A sum of squares for the transverse-field Ising model on an open chain of eight sites

Each site has a spin ½ with Pauli matrices X, Y, Z, and a string is a product of these. Enclose the lowest eigenvalue E₀ of
  (a) H = Z₁Z₂ + 4Z₂Z₃ + Z₃Z₄ + 4Z₄Z₅ + Z₅Z₆ + 4Z₆Z₇ + Z₇Z₈ − 2X₁ − 2X₂ − 4X₃ − 4X₄ − 4X₅ − 4X₆ − 2X₇ − 2X₈
  (b) H = −4Z₁Z₂ − 4Z₂Z₃ − 4Z₃Z₄ − 4Z₄Z₅ − 4Z₅Z₆ − 4Z₆Z₇ − 4Z₇Z₈ − 4X₁ − 4X₂ − 4X₃ − 3X₄ − 3X₅ − 4X₆ − 4X₇ − 4X₈

Bounds are rounded outwards (lower ones down, upper ones up). Unless stated otherwise, percentages come from the rounded numbers as printed.

(a) Giving each term its own lowest eigenvalue, E₀ ≥ −40. The aim is to write the energy as a constant plus squares A†A, whose means cannot be negative. H is unchanged by the site permutation (1 8)(2 7)(3 6)(4 5). Average the ground state over the group that this generates, and write ≃ between operators that then have equal means. Then H ≃ 2Z₁Z₂ + 8Z₂Z₃ + 2Z₃Z₄ + 4Z₄Z₅ − 4X₁ − 4X₂ − 8X₃ − 8X₄. In A†A, two strings with real coefficients leave a cross term only if they commute, and a relative factor i reverses that. Take
  A₁ = 2 − 2X₁ + iY₁Z₂
    A₁†A₁ = 9 − 8X₁ + 4Z₁Z₂
  A₂ = 9 + 4Z₄Z₅ − 8X₅
    A₂² = 161 + 72Z₄Z₅ − 144X₅ ≃ 161 + 72Z₄Z₅ − 144X₄
  A₃ = 2 − 2X₂ + iZ₂Y₃ − Z₂Z₄
    A₃†A₃ = 10 − 8X₂ − 4Z₂Z₄ − 4Y₂Y₃
  A₄ = Z₅ + 6Z₆ + 4Z₇ − 4iY₆ − iY₇
    A₄†A₄ = 70 + 12Z₅Z₆ + 8Z₅Z₇ + 48Z₆Z₇ − 48X₆ − 8X₇ + 8Y₆Y₇ ≃ 70 + 12Z₃Z₄ + 8Z₂Z₄ + 48Z₂Z₃ − 48X₃ − 8X₂ + 8Y₂Y₃
Let W = 9A₁†A₁ + A₂² + 6A₃†A₃ + 3A₄†A₄, and compare it with the energy term by term:
operator | coefficient in W | in 18H
Z₁Z₂ | 9·4 = 36 | 36
Z₂Z₃ | 3·48 = 144 | 144
Z₃Z₄ | 3·12 = 36 | 36
Z₄Z₅ | 72 | 72
X₁ | 9·(−8) = −72 | −72
X₂ | 6·(−8) + 3·(−8) = −72 | −72
X₃ | 3·(−48) = −144 | −144
X₄ | −144 | −144
Z₂Z₄ | 6·(−4) + 3·8 = 0 | 0
Y₂Y₃ | 6·(−4) + 3·8 = 0 | 0
1 | 9·9 + 161 + 6·10 + 3·70 = 512 | 0
So 18H ≃ W − 512. As ⟨W⟩ ≥ 0, E₀ ≥ −256/9 ≥ −28.4445.

For an upper bound, take these blocks side by side (unnormalized, with Z = 1 on ↑):
  2|↑↑↑⟩ + 3|↑↑↓⟩ + 4|↑↓↑⟩ + 2|↑↓↓⟩ + 2|↓↑↑⟩ + 4|↓↑↓⟩ + 3|↓↓↑⟩ + 2|↓↓↓⟩ on sites 1, 2 and 3, with ⟨X₁⟩ = 32/33, ⟨X₂⟩ = ⟨X₃⟩ = 28/33, ⟨Z₃⟩ = 0, ⟨Z₁Z₂⟩ = −7/33, ⟨Z₂Z₃⟩ = −17/33
  2|↑↑⟩ + 3|↑↓⟩ + 3|↓↑⟩ + 2|↓↓⟩ on sites 4 and 5, with ⟨X₄⟩ = ⟨X₅⟩ = 12/13, ⟨Z₄⟩ = ⟨Z₅⟩ = 0, ⟨Z₄Z₅⟩ = −5/13
  2|↑↑↑⟩ + 2|↑↑↓⟩ + 4|↑↓↑⟩ + 3|↑↓↓⟩ + 3|↓↑↑⟩ + 4|↓↑↓⟩ + 2|↓↓↑⟩ + 2|↓↓↓⟩ on sites 6, 7 and 8, with ⟨X₆⟩ = ⟨X₇⟩ = 28/33, ⟨Z₆⟩ = 0, ⟨X₈⟩ = 32/33, ⟨Z₆Z₇⟩ = −17/33, ⟨Z₇Z₈⟩ = −7/33
A term's mean is the product of its parts' means in the blocks. This gives ⟨H⟩ = −7/33 + 4·(−17/33) + 4·(−5/13) + 4·(−17/33) − 7/33 − 2·(32/33) − 2·(28/33) − 4·(28/33) − 4·(12/13) − 4·(12/13) − 4·(28/33) − 2·(28/33) − 2·(32/33) ≤ −27.5291.

Hence −28.4445 ≤ E₀ ≤ −27.5291, a gap of 3.3% of the trial energy's depth below the spectrum's mean (at 0). Numerically (uncertified) E₀ ≈ −27.8217, so the lower bound has 68% of the slack. Of the unrounded lower bound's slack in the ground state, in shares rounded to add up, the squares in turn hold 17%, 17%, 52%, 14%.

(b) Term by term, E₀ ≥ −58. Average as before. Then H ≃ −8Z₁Z₂ − 8Z₂Z₃ − 8Z₃Z₄ − 4Z₄Z₅ − 8X₁ − 8X₂ − 8X₃ − 6X₄. Take
  A₁ = 8 − 3Z₅Z₆ − 6X₆ − 2iZ₆Y₇ − 2Z₄Z₆
    A₁†A₁ = 117 − 48Z₅Z₆ − 96X₆ − 32Z₄Z₆ + 12Z₄Z₅ + 24Y₆Y₇ ≃ 117 − 48Z₃Z₄ − 96X₃ − 32Z₃Z₅ + 12Z₄Z₅ + 24Y₂Y₃
  A₂ = 10 − 3Z₁Z₂ − 6Z₂Z₃ − 6X₂ + 2iZ₂Y₃
    A₂†A₂ = 185 − 60Z₁Z₂ − 120Z₂Z₃ − 120X₂ + 36Z₁Z₃ − 24X₃ − 24Y₂Y₃
  A₃ = 11 − 3Z₃Z₄ − 6Z₄Z₅ − 9X₄ − 3iZ₃Y₄ + 2Z₃Z₅
    A₃†A₃ = 260 − 144Z₃Z₄ − 144Z₄Z₅ − 180X₄ + 80Z₃Z₅
  A₄ = 5Z₁ − 2Z₂ − Z₃ − 4iY₁
    A₄†A₄ = 46 − 20Z₁Z₂ − 10Z₁Z₃ − 40X₁ + 4Z₂Z₃
Let W = 2A₁†A₁ + 2A₂†A₂ + A₃†A₃ + 6A₄†A₄:
operator | in W | in 30H
Z₁Z₂ | 2·(−60) + 6·(−20) = −240 | −240
Z₂Z₃ | 2·(−120) + 6·4 = −216 | −240
Z₃Z₄ | 2·(−48) − 144 = −240 | −240
Z₄Z₅ | 2·12 − 144 = −120 | −120
X₁ | 6·(−40) = −240 | −240
X₂ | 2·(−120) = −240 | −240
X₃ | 2·(−96) + 2·(−24) = −240 | −240
X₄ | −180 | −180
Z₃Z₅ | 2·(−32) + 80 = 16 | 0
Y₂Y₃ | 2·24 + 2·(−24) = 0 | 0
Z₁Z₃ | 2·36 + 6·(−10) = 12 | 0
1 | 2·117 + 2·185 + 260 + 6·46 = 1140 | 0
So 30H ≃ W − 1140 − 24Z₂Z₃ − 16Z₃Z₅ − 12Z₁Z₃. As ⟨W⟩ ≥ 0 and no string's mean exceeds 1 in size, E₀ ≥ (−1140 − 24 − 16 − 12)/30 = −596/15 ≥ −39.7334.

For an upper bound, take these blocks side by side:
  6|↑↑↑⟩ + 2|↑↑↓⟩ + 2|↑↓↑⟩ + |↑↓↓⟩ + 3|↓↑↑⟩ + |↓↑↓⟩ + 2|↓↓↑⟩ + |↓↓↓⟩ on sites 1, 2 and 3, with ⟨X₁⟩ = 5/6, ⟨X₂⟩ = 7/10, ⟨X₃⟩ = 19/30, ⟨Z₃⟩ = 23/30, ⟨Z₁Z₂⟩ = 1/2, ⟨Z₂Z₃⟩ = 17/30
  5|↑↑⟩ + |↑↓⟩ + |↓↑⟩ on sites 4 and 5, with ⟨X₄⟩ = ⟨X₅⟩ = 10/27, ⟨Z₄⟩ = ⟨Z₅⟩ = 25/27, ⟨Z₄Z₅⟩ = 23/27
  6|↑↑↑⟩ + 3|↑↑↓⟩ + 2|↑↓↑⟩ + 2|↑↓↓⟩ + 2|↓↑↑⟩ + |↓↑↓⟩ + |↓↓↑⟩ + |↓↓↓⟩ on sites 6, 7 and 8, with ⟨X₆⟩ = 19/30, ⟨Z₆⟩ = 23/30, ⟨X₇⟩ = 7/10, ⟨X₈⟩ = 5/6, ⟨Z₆Z₇⟩ = 17/30, ⟨Z₇Z₈⟩ = 1/2
This gives ⟨H⟩ = −4·(1/2) − 4·(17/30) − 4·(23/30)·(25/27) − 4·(23/27) − 4·(25/27)·(23/30) − 4·(17/30) − 4·(1/2) − 4·(5/6) − 4·(7/10) − 4·(19/30) − 3·(10/27) − 3·(10/27) − 4·(19/30) − 4·(7/10) − 4·(5/6) ≤ −37.1753.

Hence −39.7334 ≤ E₀ ≤ −37.1753, a gap of 6.9% of the trial energy's depth below the spectrum's mean (at 0). Numerically E₀ ≈ −38.0693, so the lower bound has 65% of the slack. The squares hold 27%, 11%, 9%, 4%, and the leftover terms 49%.